Which operators carry a lower bound: 8 electrons in 6 orbitals of N-methylacetamide with its N–H9 bond stretched to 1.20 Å

N-methylacetamide (C₃H₇NO, SMILES CNC(C)=O, with its heavy atoms numbered from the left), with its N–H9 bond stretched from 1.01 to 1.20 Å. Its heavy atoms lie in the xy plane. Bond lengths in Å: C3–O 1.21. We keep 8 electrons in 6 atom-centred combinations of RHF/6-31G orbitals, and freeze the other 32. They are 1 = sp(N→H9), 2 = s(H9), 3 = pz(C3), 4 = pz(O), 5 = p(O), 6 = pz(N).

Let a_p and b_p remove an up and a down electron from orbital p, and E_pq = a_p†a_q + b_p†b_q. Then H = Σ h_pq E_pq + ½ Σ (pq|rs) (E_pq E_rs − δ_qr E_ps) is defined by these rounded integrals, with h_pq = h_qp and (pq|rs) = (qp|rs) = (rs|pq). Any others are set to zero. That can drop small repulsion integrals. With that and the rounding, this H is only a model of the active space. Energies are in millihartree.
h11 = −3318, h22 = −2289, h33 = −2673, h44 = −3244, h55 = −3249, h66 = −3044, h12 = −304, h15 = −20, h25 = −6, h34 = −132, h36 = −104, h46 = −23
(11|11) = 897, (11|22) = 474, (11|33) = 322, (11|44) = 212, (11|55) = 221, (11|66) = 680, (22|22) = 760, (22|33) = 224, (22|44) = 155, (22|55) = 159, (22|66) = 370, (33|33) = 649, (33|44) = 368, (33|55) = 365, (33|66) = 335, (44|44) = 802, (44|55) = 692, (44|66) = 222, (55|55) = 738, (55|66) = 230, (66|66) = 688
(12|12) = 13, (13|13) = 2, (16|16) = 70, (26|26) = 5, (34|34) = 5, (35|35) = 2, (36|36) = 4, (45|45) = 38
(11|12) = −8, (11|15) = −11, (11|25) = 3, (11|34) = −6, (11|36) = −13, (11|46) = 10, (22|12) = 16, (22|15) = −4, (22|25) = −2, (22|34) = −4, (22|36) = −2, (33|12) = −3, (33|15) = 5, (33|25) = 3, (33|34) = −7, (33|36) = −10, (33|46) = 2, (44|12) = −3, (44|15) = 2, (44|25) = 3, (44|34) = −13, (44|36) = −7, (44|46) = 10, (55|12) = −4, (55|15) = 2, (55|25) = 3, (55|34) = −10, (55|36) = −7, (55|46) = 8, (66|12) = −14, (66|15) = −6, (66|25) = 3, (66|34) = −6, (66|36) = −7, (66|46) = 10
(13|16) = −5, (16|26) = 5, (16|56) = 2

E₀ is the lowest energy of this finite-basis H for 8 electrons with total spin 0. ⟨H⟩ is linear in the moments γ_pq = ⟨E_pq⟩ and Γ(pq|rs) = ⟨E_pq E_rs⟩ − δ_qr γ_ps, the spin-free one- and two-electron reduced density matrices (RDMs). As H is real, we can take the state to be real, with γ_pq = γ_qp and Γ(pq|rs) = Γ(rs|pq) = Γ(qp|sr). Minimizing ⟨H⟩ over all values of the moments that meet a chosen set of necessary conditions is a semidefinite program, and gives a lower bound (the variational 2-RDM method, or bootstrap).

Our operators are the excitations E_pq, the triplet excitations M_pq = √6 b_p†a_q, the singlet pairs S_pq = b_q a_p + b_p a_q, the triplet pairs T_pq = √6 a_q a_p, the hole pairs S† and T†, and c_p = √2 a_p and c†. The square roots only clear fractions. Averaging a state over all directions of its spin leaves γ and Γ unchanged, so we always do so, for trial states too. Then γ and Γ determine the averages of our operators' products. Normal ordering gives
⟨E_pq†E_rs⟩ = δ_pr γ_qs + Γ(qp|rs)
⟨M_pq†M_rs⟩ = 3δ_pr γ_qs − Γ(qp|rs) − 2Γ(qs|rp)
⟨S_pq†S_rs⟩ = Γ(pr|qs) + Γ(ps|qr)
⟨T_pq†T_rs⟩ = Γ(pr|qs) − Γ(ps|qr)
For holes, add 2δ_pq w_rs + 2δ_rs w_pq − δ_ps w_rq − δ_rq w_ps to each Γ(pq|rs), where w = δ − γ.

The N-representability conditions that we impose are:
- Sum rules, two for the number of electrons and one for the total spin: Σ γ_pp = 8, Σ_r Γ(pq|rr) = 7γ_pq and Σ_r Γ(pr|rq) = −2γ_pq.
- Box bounds: 0 ≤ γ_pp ≤ 2, 0 ≤ Γ(pp|qq) ≤ 4, and any other γ is within ±1 and Γ within ±2.
- ⟨A†A⟩ ≥ 0 for each single operator A above.
- The square O†O has ⟨O†O⟩ ≥ 0 for every real combination O of the operators in a chosen basis, so that their moment matrix ⟨A†B⟩ is positive semidefinite. It has a block for each type of operator, and the constant 1 counts as type E. Complete blocks give the P (S, T), Q (S†, T†) and G (E, M) conditions.

This H is small enough to diagonalize, so we do that first. To make a trial state, we take the main kets of the exact lowest state, and optimize and round their amplitudes. This trial state, which we don't normalize, gives an upper bound. In its kets, pq creates the singlet pair a_p†b_q† + a_q†b_p†, and pp creates a_p†b_p†.
ψ = 100|11 44 55 66⟩ + 100|12 44 55 66⟩ + 82|12 34 55 66⟩ + 79|11 34 55 66⟩ + 60|22 44 55 66⟩ + 55|11 36 44 55⟩ + 51|22 34 55 66⟩ + 48|12 36 44 55⟩ − 39|11 33 46 55⟩ − 36|12 33 46 55⟩ + 30|12 33 55 66⟩ + 28|11 33 55 66⟩ + 24|22 36 44 55⟩ + 19|22 33 55 66⟩ − 18|22 33 46 55⟩ + 16|11 33 44 55⟩ + 12|12 33 44 55⟩ − 9|11 25 44 66⟩ + 6|15 22 44 66⟩ − 5|11 25 34 66⟩ − 5|11 25 36 44⟩ + 5|22 33 44 55⟩ − 3|11 22 34 55⟩ − 3|11 22 44 55⟩ + 3|11 25 33 46⟩ + 3|15 22 34 66⟩ + 3|15 22 36 44⟩ + 3|16 23 44 55⟩ − 3|16 24 33 55⟩ − |15 22 33 46⟩
Its energy is U ≈ −14957.321, and its correlation energy, counted from the determinant of its most occupied natural orbitals, is 47. The orbitals hold 1.21, 0.80, 0.80, 1.45, 1.99 and 1.76 electrons, each rounded separately. By the gap we mean U minus the lower bound, and by a gain or loss a rise or fall of the lower bound. We also use E₀ to judge our progress and decide when to stop.

We start with all 157 operators in the basis. The bound is then −14959.537, and the gap is 2.216. Adding the T1 and T2 conditions as well, ⟨O†O + OO†⟩ ≥ 0 for every cubic O, would leave 0.467. The question is which of our operators the bound needs, if we let the gap grow to a limit of about 21.1. Choices are made before rounding, and ties or very near ties are broken arbitrarily. Gains, losses and computed bounds follow from the rounded gaps, so a very small gain or loss shows as zero. Moments, matrix entries, weights and other diagnostics are each rounded from unrounded values, so they can disagree in the last digits, or show as zero when small. Numbers are computed in floating point unless they are called proved. Proved bounds are rounded outwards, and the windows between them come from the printed numbers, as do percentages. By the minimizer we mean the optimal moments, taken near their analytic centre if they aren't unique.

Leaving aside the smallest blocks:
block | operators | gap without it | gap with no other block
E | 37 | 32.9 | 68.7
M | 36 | 3.34 | 181.4
S | 21 | 2.943 | 1075
S† | 21 | 8.38 | 733
T | 15 | 2.216 | 1469
T† | 15 | 3.56 | 1317

The dual solution is a certificate: it writes ⟨H⟩ as the bound plus nonnegative terms, such as weighted squares. A term's slack is its value in ψ, so the slacks add up to the gap and show where the bound, or ψ, falls short. In a tight certificate, an operator's square can therefore have a large weight only if the operator nearly annihilates ψ. A certificate's split into squares isn't unique, so squares that we quote in different places can come from different splits.

These are some of the certificate's main squares:
weight | operator | slack
256 | E11 + 0.56 E66 − 0.46 E12 − 1.75 + … | 0.34
225 | E22 + 0.53 E12 − 0.31 E21 − 1.05 + … | 0.29
45 | S33† + 0.95 S34† − 0.38 S46† + 0.18 S36† + … | 0.04
34 | S33 − 0.99 S34 − 0.75 S36 + 0.49 S44 + … | 0.19
31 | S12† + 0.73 S11† + 0.56 S22† − 0.11 S15† + … | 0.01
30 | M12 + 0.52 M22 − 0.46 M11 + 0.39 M63 + … | 0.06
15 | M34 + 0.87 M64 + 0.65 M44 − 0.57 M63 + … | 0.05
The operator E11 − 1.2 E12 takes an electron from the antibonding combination of sp(N→H9) and s(H9), φ1 − 1.2φ2 (where φ_p is orbital p), which holds only 0.04 electrons. So its square averages to only 0.11 in ψ, against 1.8 for E11 alone.
The operator E22 − 0.8 E21 takes an electron from the antibonding combination of s(H9) and sp(N→H9), φ2 − 0.8φ1, which holds only 0.04 electrons. So its square averages to only 0.081 in ψ, against 1.0 for E22 alone.
The operator S33† + 1.5 S34† puts an electron into the bonding combination of pz(C3) and pz(O), φ3 + 1.5φ4, which already holds 1.96 electrons. So its square averages to only 0.063 in ψ, against 1.3 for S33† alone.

We first remove the whole of blocks T, c and c†, which leaves a gap of 2.216. We then try removing each operator in turn, and drop E35, E45, E53, E54, E55, E56, M13, M14, M16, M23, M24, M25, M26, M31, M32, M35, M41, M42, M45, M51, M52, M53, M54, M55, M56, M61, M62, M65, M66, S13, S14, S16, S23, S24, S26, S35, S45, S55 and S56, which add little. That leaves a gap of 2.320. From here we remove one operator at a time. Removing an operator is like adding an infinite ε to its diagonal entry in the moment matrix. As ε grows, the bound falls at the rate Z, the operator's diagonal entry in the certificate's Gram matrix. But Z shrinks as other operators take over, at first over the range r = −Z/(dZ/dε). So Zr is a rough guide to the loss. It is usually too low, and far too low if the others can't take over fully. One extra solve gives Z and r for every operator, from the interior-point solver's Hessian on the central path at a barrier weight of gap/200. The first time, we try every removal by solving again. After that we try the four with the least Zr, five at random, and those that lost least when last tried. We take the one that loses least, and the tables show it with a random sample of the others that we tried.

Next we remove these, with the gap after each: S23† → 2.331; M33 → 2.347; M15 → 2.364; M46 → 2.392; T23† → 2.417; S15 → 2.464; E25 → 2.486.

With 84 operators left, the gap is 2.486. We try 10 removals, and show 8.
operator | Z | r | Zr | loss
E26 | 1.0 | 0.044 | 0.044 | 0.074
E41 | 1.5 | 0.025 | 0.038 | 0.051
E64 | 36 | 0.0082 | 0.30 | 0.83
S25 | 0.027 | 0.51 | 0.014 | 0.051
S24† | 1.3 | 0.018 | 0.023 | 0.066
S25† | 3.3 | 0.0047 | 0.016 | 0.123
T13† | 3.3 | 0.016 | 0.053 | 0.138
T45† | 242 | 0.017 | 4.1 | 1.61
We remove S25, which takes a singlet pair from s(H9) and p(O).

Next we remove E41, which leaves a gap of 2.584.

With 82 operators left, the gap is 2.584. We try 10 removals, and show 8.
operator | Z | r | Zr | loss
E26 | 1.1 | 0.042 | 0.046 | 0.069
S34 | 23 | 0.025 | 0.58 | 0.80
S16† | 55 | 0.0078 | 0.43 | 0.44
S24† | 1.6 | 0.016 | 0.026 | 0.084
S25† | 6.1 | 0.0050 | 0.031 | 0.078
T24† | 1.5 | 0.065 | 0.10 | 0.113
T25† | 5.7 | 0.0042 | 0.024 | 0.113
T26† | 3.0 | 0.0085 | 0.026 | 0.111
We remove E26, which moves an electron from pz(N) to s(H9). That makes S12† matter more: its loss rises from 0.63 to 1.16.

Next we remove these, with the gap after each: S25† → 2.702; E65 → 2.711.

With 79 operators left, the gap is 2.711. We try 10 removals, and show 6.
operator | Z | r | Zr | loss
E33 | 55 | 0.0016 | 0.088 | 0.30
E42 | 3.9 | 0.017 | 0.066 | 0.093
E66 | 102 | 0.0048 | 0.49 | 2.08
S15† | 4.5 | 0.0070 | 0.032 | 8.14
T15† | 14 | 0.0023 | 0.032 | 0.074
T25† | 5.6 | 0.0048 | 0.027 | 0.127
We remove T15†, which puts a triplet pair into sp(N→H9) and p(O).
The new minimizer has γ22 = 0.804 (0.799 in ψ) and Γ(15|51) = −1.193 (−1.200 in ψ; coefficient 0 in ⟨H⟩). For A = T15† and B = T25†,
⟨A†A⟩ = 6 − 3γ11 − 3γ55 + Γ(11|55) − Γ(15|51) = 0
⟨A†B⟩ = −3γ12 + Γ(12|55) − Γ(15|52) = 0.012, ⟨B†B⟩ = 6 − 3γ22 − 3γ55 + Γ(22|55) − Γ(25|52) = 0.000
So O = A − B has ⟨O†O⟩ = −0.024, against 0 in ψ.

With 78 operators left, the gap is 2.785. We try 11 removals, and show 6.
operator | Z | r | Zr | loss
E11 | 286 | 0.0063 | 1.8 | 9.09
E31 | 1.7 | 0.048 | 0.082 | 0.149
E52 | 19 | 0.0071 | 0.13 | 24.00
S46 | 3.7 | 0.054 | 0.20 | 0.38
T12† | 98 | 0.00032 | 0.031 | 0.21
T25† | 6.2 | 0.0030 | 0.019 | 0.057
We remove T25†, which puts a triplet pair into s(H9) and p(O).
The new minimizer has Γ(12|25) = −0.133 (−0.106 in ψ; coefficient 0 in ⟨H⟩) and γ22 = 0.804 (0.799 in ψ). For A = T12† and B = T25†,
⟨A†A⟩ = 6 − 3γ11 − 3γ22 + Γ(11|22) − Γ(12|21) = 0
⟨A†B⟩ = 3γ15 + Γ(12|25) − Γ(15|22) = −0.011, ⟨B†B⟩ = 6 − 3γ22 − 3γ55 + Γ(22|55) − Γ(25|52) = 0
So O = A + B has ⟨O†O⟩ = −0.022, against 0.0010 in ψ.

Next we remove E42, which leaves a gap of 2.930.

With 76 operators left, the gap is 2.930. We try 16 removals, and show 8.
operator | Z | r | Zr | loss
E13 | 4.6 | 0.014 | 0.064 | 0.10
E24 | 3.1 | 0.015 | 0.047 | 0.049
E44 | 24 | 0.0029 | 0.070 | 0.20
S12 | 21 | 0.016 | 0.34 | 0.16
S11† | 21 | 0.011 | 0.23 | 3.31
S15† | 2.8 | 0.0091 | 0.025 | 8.13
S24† | 3.2 | 0.011 | 0.035 | 0.16
T12† | 99 | 0.00032 | 0.032 | 0.12
We remove E24, which moves an electron from pz(O) to s(H9).

Next we remove E14, which leaves a gap of 2.991.

With 74 operators left, the gap is 2.991. We try 9 removals, and show 6.
operator | Z | r | Zr | loss
E13 | 2.4 | 0.019 | 0.046 | 0.06
E23 | 1.1 | 0.033 | 0.036 | 0.05
E36 | 17 | 0.017 | 0.29 | 0.50
M21 | 8.5 | 0.024 | 0.20 | 0.39
S15† | 3.0 | 0.0086 | 0.026 | 8.13
T12† | 101 | 0.00032 | 0.032 | 0.06
We remove E23, which moves an electron from pz(C3) to s(H9).

Next we remove these, with the gap after each: E13 → 3.06; E31 → 3.13.

With 71 operators left, the gap is 3.13. We try 11 removals, and show 7.
operator | Z | r | Zr | loss
E32 | 3.0 | 0.020 | 0.060 | 0.09
S11 | 4.0 | 0.032 | 0.13 | 0.64
S15† | 3.2 | 0.0079 | 0.025 | 8.13
S24† | 4.5 | 0.011 | 0.050 | 0.15
S33† | 31 | 0.011 | 0.34 | 4.60
T12† | 98 | 0.00032 | 0.031 | 0.07
T34† | 93 | 0.0041 | 0.38 | 0.20
We remove T12†, which puts a triplet pair into sp(N→H9) and s(H9).
The new minimizer has Γ(13|26) = 0.12 (0.01 in ψ; coefficient 0 in ⟨H⟩) and Γ(16|23) = −0.10 (0.00 in ψ; coefficient 0 in ⟨H⟩). For A = T12† and B = T36†,
⟨A†A⟩ = 6 − 3γ11 − 3γ22 + Γ(11|22) − Γ(12|21) = 0
⟨A†B⟩ = Γ(13|26) − Γ(16|23) = 0.23, ⟨B†B⟩ = 6 − 3γ33 − 3γ66 + Γ(33|66) − Γ(36|63) = 0.00
So O = A − B has ⟨O†O⟩ = −0.46, against 0.001 in ψ.

Next we remove E32, which leaves a gap of 3.22.

With 69 operators left, the gap is 3.22. We try 15 removals, and show 8.
operator | Z | r | Zr | loss
E16 | 0.16 | 0.37 | 0.059 | 0.11
E62 | 16 | 0.017 | 0.27 | 0.18
E63 | 62 | 0.019 | 1.2 | 2.79
M36 | 0.75 | 0.085 | 0.064 | 0.39
S11† | 24 | 0.011 | 0.26 | 14.52
S35† | 76 | 0.0088 | 0.67 | 0.69
T24† | 1.0 | 0.10 | 0.10 | 0.20
T36† | 51 | 0.0072 | 0.37 | 0.27
We remove E16, which moves an electron from pz(N) to sp(N→H9).
The new minimizer has Γ(16|62) = −0.816 (−0.830 in ψ; coefficient 10 in ⟨H⟩). For A = E62, B = E61 and C = E16,
⟨A†A⟩ = γ22 + Γ(26|62) = 0.1178
⟨A†B⟩ = γ12 + Γ(16|62) = 0.1260, ⟨B†B⟩ = γ11 + Γ(16|61) = 0.135
⟨A†C⟩ = Γ(16|26) = 0.044, ⟨B†C⟩ = Γ(16|16) = −0.029, ⟨C†C⟩ = γ66 + Γ(16|61) = 0.68
So O = A − 0.9B − 0.1C has ⟨O†O⟩ = −0.0069, against 0.011 in ψ.

Next we remove M44, which leaves a gap of 3.43.

With 67 operators left, the gap is 3.43. We try 11 removals, and show 8.
operator | Z | r | Zr | loss
1 | 1694 | 0.00012 | 0.20 | 0.66
E22 | 254 | 0.0060 | 1.5 | 21.58
E62 | 11 | 0.011 | 0.12 | 0.06
M22 | 6.4 | 0.018 | 0.12 | 0.14
M34 | 3.1 | 0.020 | 0.062 | 0.09
S36† | 13 | 0.012 | 0.16 | 0.93
S46† | 10 | 0.0043 | 0.043 | 0.27
T34† | 110 | 0.0061 | 0.67 | 0.52
We remove E62, which moves an electron from s(H9) to pz(N).
The new minimizer has Γ(16|62) = −0.812 (−0.830 in ψ; coefficient 10 in ⟨H⟩). For A = E62 and B = E61,
⟨A†A⟩ = γ22 + Γ(26|62) = 0.117
⟨A†B⟩ = γ12 + Γ(16|62) = 0.1306, ⟨B†B⟩ = γ11 + Γ(16|61) = 0.133
So O = A − 0.9B has ⟨O†O⟩ = −0.010, against 0.0087 in ψ.

Next we remove E61, which leaves a gap of 3.49.

With 65 operators left, the gap is 3.49. We try 10 removals, and show 7.
operator | Z | r | Zr | loss
E44 | 30 | 0.0031 | 0.093 | 0.30
E51 | 12 | 0.0059 | 0.071 | 1.82
E66 | 89 | 0.0048 | 0.43 | 1.85
M12 | 30 | 0.017 | 0.51 | 0.63
M34 | 3.4 | 0.021 | 0.071 | 0.09
M43 | 5.5 | 0.011 | 0.061 | 0.09
S34† | 55 | 0.016 | 0.88 | 2.79
We remove M34, which moves an electron from pz(O) to pz(C3) and flips its spin. That makes the constant matter more: its loss rises from 0.63 to 0.88.

Next we remove these, with the gap after each: M43 → 3.58; T16† → 3.78; T56† → 4.00; S56† → 4.08.

With 60 operators left, the gap is 4.08. We try 14 removals, and show 8.
operator | Z | r | Zr | loss
1 | 3340 | 0.00018 | 0.60 | 4.12
M22 | 6.6 | 0.023 | 0.15 | 0.21
S11 | 3.0 | 0.032 | 0.10 | 0.64
S22 | 15 | 0.016 | 0.24 | 0.35
S15† | 3.6 | 0.0093 | 0.033 | 8.16
S35† | 88 | 0.010 | 0.88 | 0.69
S46† | 5.8 | 0.012 | 0.070 | 0.36
T26† | 7.0 | 0.046 | 0.32 | 0.40
We remove M22, which flips the spin in s(H9).
The new minimizer has Γ(23|62) = −0.40 (−0.21 in ψ; coefficient 0 in ⟨H⟩). For A = M22, B = M21, C = M63 and D = M36,
⟨A†A⟩ = 3γ22 − 3Γ(22|22) = 1.77
⟨A†B⟩ = 3γ12 − 3Γ(12|22) = 1.78, ⟨B†B⟩ = 3γ11 − 2Γ(11|22) − Γ(12|21) = 1.83
⟨A†C⟩ = −Γ(22|36) − 2Γ(23|62) = 0.39, ⟨B†C⟩ = −Γ(12|63) − 2Γ(13|62) = 0.09, ⟨C†C⟩ = 3γ33 − 2Γ(33|66) − Γ(36|63) = 0.28
⟨A†D⟩ = −Γ(22|36) − 2Γ(23|62) = 0.39, ⟨B†D⟩ = −Γ(12|36) − 2Γ(16|32) = −0.07, ⟨C†D⟩ = −3Γ(36|36) = −0.22, ⟨D†D⟩ = 3γ66 − 2Γ(33|66) − Γ(36|63) = 3.11
So O = A − 0.9B − 0.8C − 0.2D has ⟨O†O⟩ = −0.39, against 0.25 in ψ.

With 59 operators left, the gap is 4.29. We try 11 removals, and show 6.
operator | Z | r | Zr | loss
S14† | 2.3 | 0.037 | 0.085 | 0.59
S15† | 3.3 | 0.010 | 0.033 | 8.15
S24† | 0.86 | 0.13 | 0.11 | 0.33
S26† | 5.3 | 0.016 | 0.085 | 12.17
S46† | 4.8 | 0.012 | 0.058 | 0.28
S66† | 48 | 0.051 | 2.4 | 52.7
We remove S46†, which puts a singlet pair into pz(O) and pz(N). That makes the constant matter more: its loss rises from 4.22 to 7.15.
The new minimizer has Γ(14|16) = 0.13 (0.00 in ψ; coefficient 0 in ⟨H⟩). For A = S11†, B = S46† and C = S12†,
⟨A†A⟩ = 4 − 4γ11 + 2Γ(11|11) = 0.41
⟨A†B⟩ = 2Γ(14|16) = 0.26, ⟨B†B⟩ = 2 − γ44 − γ66 + Γ(44|66) + Γ(46|64) = 0.17
⟨A†C⟩ = −2γ12 + 2Γ(11|12) = −0.69, ⟨B†C⟩ = Γ(14|26) + Γ(16|24) = 0.14, ⟨C†C⟩ = 2 − γ11 − γ22 + Γ(11|22) + Γ(12|21) = 1.17
So O = A − 0.9B + 0.6C has ⟨O†O⟩ = −0.48, against 0.13 in ψ.

Next we remove these, with the gap after each: S24† → 4.88; T24† → 4.88.

With 56 operators left, the gap is 4.88. We try 13 removals, and show 5.
operator | Z | r | Zr | loss
E44 | 17 | 0.0051 | 0.087 | 0.67
S46 | 4.4 | 0.10 | 0.44 | 0.82
S14† | 2.9 | 0.043 | 0.12 | 0.62
S22† | 7.5 | 0.014 | 0.11 | 0.30
T46† | 34 | 0.0088 | 0.30 | 0.88
We remove S22†, which puts a singlet pair into s(H9). That makes E22 matter more: its loss rises from 54.2 to 146.4.
The new minimizer has Γ(23|26) = −0.06 (−0.01 in ψ; coefficient 0 in ⟨H⟩) and Γ(23|23) = −0.04 (0.00 in ψ; coefficient 0 in ⟨H⟩). For A = S36†, B = S12†, C = S22† and D = S33†,
⟨A†A⟩ = 2 − γ33 − γ66 + Γ(33|66) + Γ(36|63) = 0.33
⟨A†B⟩ = Γ(13|26) + Γ(16|23) = 0.00, ⟨B†B⟩ = 2 − γ11 − γ22 + Γ(11|22) + Γ(12|21) = 1.17
⟨A†C⟩ = 2Γ(23|26) = −0.11, ⟨B†C⟩ = −2γ12 + 2Γ(12|22) = −1.19, ⟨C†C⟩ = 4 − 4γ22 + 2Γ(22|22) = 1.21
⟨A†D⟩ = −2γ36 + 2Γ(33|36) = −0.63, ⟨B†D⟩ = 2Γ(13|23) = −0.07, ⟨C†D⟩ = 2Γ(23|23) = −0.08, ⟨D†D⟩ = 4 − 4γ33 + 2Γ(33|33) = 1.24
So O = A + 0.8B + 0.8C + 0.6D has ⟨O†O⟩ = −0.30, against 0.023 in ψ.

Next we remove these, with the gap after each: T26† → 5.64; T13† → 5.87; S44 → 6.47; T46† → 7.03; S46 → 7.12.

With 50 operators left, the gap is 7.12. We try 9 removals, and show 7.
operator | Z | r | Zr | loss
E44 | 62 | 0.0056 | 0.35 | 7.43
E51 | 22 | 0.0079 | 0.17 | 7.27
S11 | 5.1 | 0.060 | 0.31 | 0.45
S14† | 8.0 | 0.077 | 0.62 | 0.93
S15† | 5.3 | 0.0088 | 0.047 | 8.02
S26† | 16 | 0.024 | 0.38 | 12.34
T34† | 71 | 0.0011 | 0.078 | 0.17
We remove T34†, which puts a triplet pair into pz(C3) and pz(O).
The new minimizer has γ33 = 0.813 (0.795 in ψ) and Γ(34|63) = 0.622 (0.592 in ψ; coefficient 0 in ⟨H⟩). For A = T34† and B = T36†,
⟨A†A⟩ = 6 − 3γ33 − 3γ44 + Γ(33|44) − Γ(34|43) = 0
⟨A†B⟩ = −3γ46 + Γ(33|46) − Γ(34|63) = −0.020, ⟨B†B⟩ = 6 − 3γ33 − 3γ66 + Γ(33|66) − Γ(36|63) = 0
So O = A + B has ⟨O†O⟩ = −0.040, against 0.0015 in ψ.

Next we remove these, with the gap after each: T36† → 7.29; S11 → 7.73; T14† → 8.30; M64 → 9.28; T35† → 10.27; T45† → 10.27; M36 → 14.24.

With 42 operators left, the gap is 14.24. We try 12 removals, and show 9.
operator | Z | r | Zr | loss
E63 | 62 | 0.081 | 5.0 | 17.6
M11 | 69 | 0.61 | 42 | 21.8
M63 | 1.0 | 0.28 | 0.28 | 1.02
S12 | 5.5 | 0.18 | 1.0 | 5.89
S33 | 55 | 0.45 | 25 | 8.10
S34 | 9.3 | 0.69 | 6.4 | 6.15
S15† | 5.9 | 0.018 | 0.11 | 8.03
S16† | 41 | 0.0059 | 0.24 | 13.63
S45† | 101 | 0.0017 | 0.17 | 7.45
We remove M63, which moves an electron from pz(C3) to pz(N) and flips its spin.
The new minimizer has Γ(16|32) = −0.87 (−0.26 in ψ; coefficient 0 in ⟨H⟩), γ22 = 0.81, γ33 = 0.82, Γ(11|22) = 0.62, Γ(12|21) = 0.57, Γ(12|36) = 0.60, Γ(33|66) = 1.28 and Γ(36|63) = −0.34. For O = M63 − 0.8 M12,
⟨O†O⟩ = [3γ33 − 2Γ(33|66) − Γ(36|63)] + 0.64[3γ22 − 2Γ(11|22) − Γ(12|21)] + 1.6[Γ(12|36) + 2Γ(16|32)] = 0.24 + 0.40 − 1.82 = −1.18, against 0.71 in ψ.

With 41 operators left, the gap is 15.26. We try 10 removals, and show 5.
operator | Z | r | Zr | loss
E15 | 5.0 | 1.5 | 7.5 | 10.50
S12 | 5.2 | 0.19 | 1.0 | 5.80
S36 | 18 | 0.64 | 12 | 6.73
S14† | 0.25 | 0.43 | 0.11 | 7.48
S15† | 5.8 | 0.019 | 0.11 | 8.03
We remove S12, which takes a singlet pair from sp(N→H9) and s(H9).
The new minimizer has Γ(13|23) = 0.57 (0.00 in ψ; coefficient 0 in ⟨H⟩), Γ(11|22) = 0.62, Γ(12|21) = 0.56, Γ(13|24) = −0.47, Γ(14|23) = −0.47, Γ(33|33) = 0.23, Γ(33|34) = 0.27, Γ(33|44) = 0.97 and Γ(34|43) = 0.11. For O = S33 − 0.9 S12 − 0.7 S34,
⟨O†O⟩ = 2Γ(33|33) + 0.81[Γ(11|22) + Γ(12|21)] + 0.49[Γ(33|44) + Γ(34|43)] − 3.6Γ(13|23) − 2.8Γ(33|34) + 1.26[Γ(13|24) + Γ(14|23)] = 0.46 + 0.96 + 0.53 − 2.05 − 0.76 − 1.18 = −2.04, against 1.2 in ψ.

Every removal that we try now would take the gap past our limit, so we stop. A check of all the removals shows that the cheapest, of S33, would raise it to 25.81. We end with these 40 operators, for which the bound is −14978.38 and the gap is 21.06:
Block E: 1, E11, E12, E15, E21, E22, E33, E34, E36, E43, E44, E46, E51, E52, E63, E64, E66
Block M: M11, M12, M21
Block S: S22, S33, S34, S36, S66
Block S†: all but S22†, S23†, S24†, S25†, S46† and S56†

Losses don't add. Two operators that can stand in for each other lose more together than the sum, and two that need each other lose less. We try a random 40 of the 459 pairs that share an orbital or a block. These are the three that lose most relative to the sum, the two that lose least, and one more at random:
A | B | without A | without B | without both
E21 | E36 | 15.3 | 13.8 | 44.7
E21 | M11 | 15.3 | 21.5 | 110.5
E33 | E44 | 10.2 | 19.4 | 84.1
S11† | S66† | 160.2 | 168.5 | 190.6
S12† | S45† | 21.1 | 7.51 | 28.7
S14† | S35† | 7.51 | 7.51 | 7.51

The sum-of-squares certificate for the conditions that we chose, rounded to rational numbers and verified in exact arithmetic, proves E₀ ≥ −14978.39. These are some of its main squares:
weight | operator | slack
587 | E11 + 0.57 E66 + 0.48 E22 − 2.81 + … | 1.2
326 | E22 + 0.47 E12 − 0.34 E21 − 1.74 + … | 0.8
136 | E44 − 0.81 E43 − 0.27 E33 − 0.84 + … | 0.7
73 | E63 + 0.79 E33 − 0.38 E66 − 0.32 + … | 1.4
70 | M11 + 0.62 M21 − 0.61 M12 | 0.4
52 | S33 − 0.58 S36 − 0.4 S34 + 0.13 S66 | 0.5
The sum E11 + E22 counts the electrons in sp(N→H9) and s(H9) together, and that number fluctuates much less than its parts: its variance is 0.0061 in ψ, against 0.37 for E11 alone.

With the trial state, we have proved −14978.39 ≤ E₀ ≤ −14957.32, a window of 21.07, or 45% of ψ's correlation energy. Our earlier diagonalization gave E₀ ≈ −14957.77, so the lower bound is off by 20.62 and the upper by 0.45.